Moment bounds for a linear bridge between formally t₂g¹ and t₂g⁵ ions

The cluster has eight orbitals and 10 electrons, with model parameters in eV:
- ion A: orbitals xz, yz and xy at ε = 1.4, with xz and yz raised by 0.3; U = 5, J = 0.8
- ligand L: orbitals x and y at ε = −6; U = 4, J = 1.2
- ion B: orbitals xz, yz and xy at ε = −13.5, with xy raised by 0.3; U = 5, J = 0.8
Each atom has Σ εᵢnᵢ + U Σ nᵢ↑nᵢ↓, plus Kanamori's (U − 5J/2)nᵢnⱼ − 2J Sᵢ·Sⱼ + J(c†ᵢ↑c†ᵢ↓cⱼ↓cⱼ↑ + h.c.) for each pair of its orbitals. The hopping −t Σσ (c†ᵢσ cⱼσ + h.c.) has t = 0.9 for A(xz)–L(x), A(yz)–L(y), B(xz)–L(x) and B(yz)–L(y).

E(S) is this finite model's lowest energy with total spin S, measured from −43.8 eV, the rounded minimum without hopping. Do high-degree operators on single atoms or bilinears between atoms give the better lower bound?

Bounds are rounded outwards (lower ones down, upper ones up). Gaps and percentages come from the printed numbers, and those marked ≤ are rounded up.

Writing n(s) for n electrons with spin s, the interacting atoms have these lowest energies at and near their fillings:
- A: 0(0) at 0; 1(1/2) at 1.4; 2(0) at 7.170; 2(1) at 5.7
- L: 2(0) at −9.2; 2(1) at −11.6; 3(1/2) at −12; 4(0) at −12
- B: 4(0) at −32.630; 4(1) at −34.1; 5(1/2) at −33.2; 6(0) at −29.4

Without hopping, a lowest state has 1(1/2) on A, 4(0) on L and 5(1/2) on B, at 1.4 − 12 − 33.2. With it, numerical eigenvectors give E(0) ≤ −0.68019, E(1) ≤ −0.67854, E(2) ≤ 2.4640 and E(3) ≤ 9.0426. For certified lower bounds we minimize ⟨H⟩ over symmetric moments that make ⟨X†Y⟩ positive semidefinite for X and Y in one list for the whole cluster, in a state annihilated by Σnᵢ − 10 and by the total Sᶻ − S and S⁺. The list always has 1, c, c† and the bilinears within each atom.

One route adds the bilinears between atoms, which gives the D, Q and G conditions. The other makes each interacting atom's density matrix positive, and adds the spin-½ parts of its cubic operators c†cc and quintic ones c†c†ccc, with adjoints, in which just one orbital, a hopping one, appears an odd number of times. For example, with A's orbitals numbered in order, the commutator of c₁↑ with that atom's energy is 1.7c₁↑ + 5n₁↓c₁↑ + 2.6n₂↑c₁↑ + 3.4n₂↓c₁↑ − 0.8S⁻₂c₁↓ + 0.8c†₁↓c₂↓c₂↑ + 2.6n₃↑c₁↑ + 3.4n₃↓c₁↑ − 0.8S⁻₃c₁↓ + 0.8c†₁↓c₃↓c₃↑. Spin dressing adds Sᶻc↑ + S⁻c↓, with an ion's spin and another atom's hopping electron.

constraints | moments for each S | seconds | E(0) ≥ | E(1) ≥ | gap/|E(0)|
atomic density matrices | 119, 235 | 0.2 | −0.960 | −0.7516 | 41%
those + cubic | 260, 517 | 0.6 | −0.7005 | −0.6851 | 3.0%
those + cubic + quintic | 1331, 2659 | 16 | −0.6836 | −0.6800 | 0.50%
DQG | 157, 366 | 0.4 | −0.6859 | −0.67882 | 0.84%
DQG + atomic density matrices | 197, 445 | 0.6 | −0.6857 | −0.67882 | 0.81%
both routes | 1373, 2797 | 17 | −0.68086 | −0.67864 | 0.099%
both + spin dressing | 1555, 3209 | 26 | −0.68071 | −0.67863 | 0.076%

For the singlet, which hopping takes down to −0.680 eV, DQG leaves 1.7 times the gap that the atomic route does. The trial states put the triplet 1.65 meV above the singlet, and the table proves at least 1.56 meV. These are some uncertified optimal moments for S = 0, each rounded on its own, where a hop is Σσ (c†c + h.c.).

mean of | first row | with cubic | DQG | last row | trial state, symmetrized
electrons in A(xz) | 0.265 | 0.128 | 0.072 | 0.069 | 0.069
electrons in A(xy) | 0.470 | 0.865 | 0.999 | 1.000 | 1.000
electrons in L(x) | 1.877 | 1.916 | 1.932 | 1.934 | 1.934
electrons in B(xz) | 1.858 | 1.915 | 1.995 | 1.996 | 1.997
electrons in B(xy) | 1.530 | 1.218 | 1.002 | 1.000 | 1.000
spin squared on A | 0.750 | 0.876 | 0.888 | 0.883 | 0.882
spin squared on B | 0.565 | 0.715 | 0.759 | 0.758 | 0.758
hop A(xz)–L(x) | 0.925 | 0.754 | 0.710 | 0.704 | 0.703
hop L(x)–B(xz) | 0.264 | 0.111 | 0.033 | 0.030 | 0.029
spin product of A and B | −0.565 | −0.732 | −0.772 | −0.771 | −0.771

Scaling every hopping changes the comparison as follows.

S | factor | E(S) ≤ | with cubic | gap | DQG | gap
0 | 0.25 | −0.043812 | −0.043866 | 0.12% | −0.043851 | 0.089%
0 | 0.5 | −0.17419 | −0.17494 | 0.43% | −0.17468 | 0.28%
0 | 2 | −2.7922 | −3.279 | 17% | −2.8219 | 1.1%
0 | 4 | −9.8707 | −10.338 | 4.7% | −9.9049 | 0.35%
1 | 0.25 | −0.043803 | −0.043824 | ≤0.05% | −0.043806 | ≤0.01%
1 | 0.5 | −0.17405 | −0.17438 | 0.19% | −0.17408 | ≤0.02%
1 | 2 | −2.7394 | −2.962 | 8.1% | −2.7554 | 0.58%
1 | 4 | −9.0769 | −9.633 | 6.1% | −9.1260 | 0.54%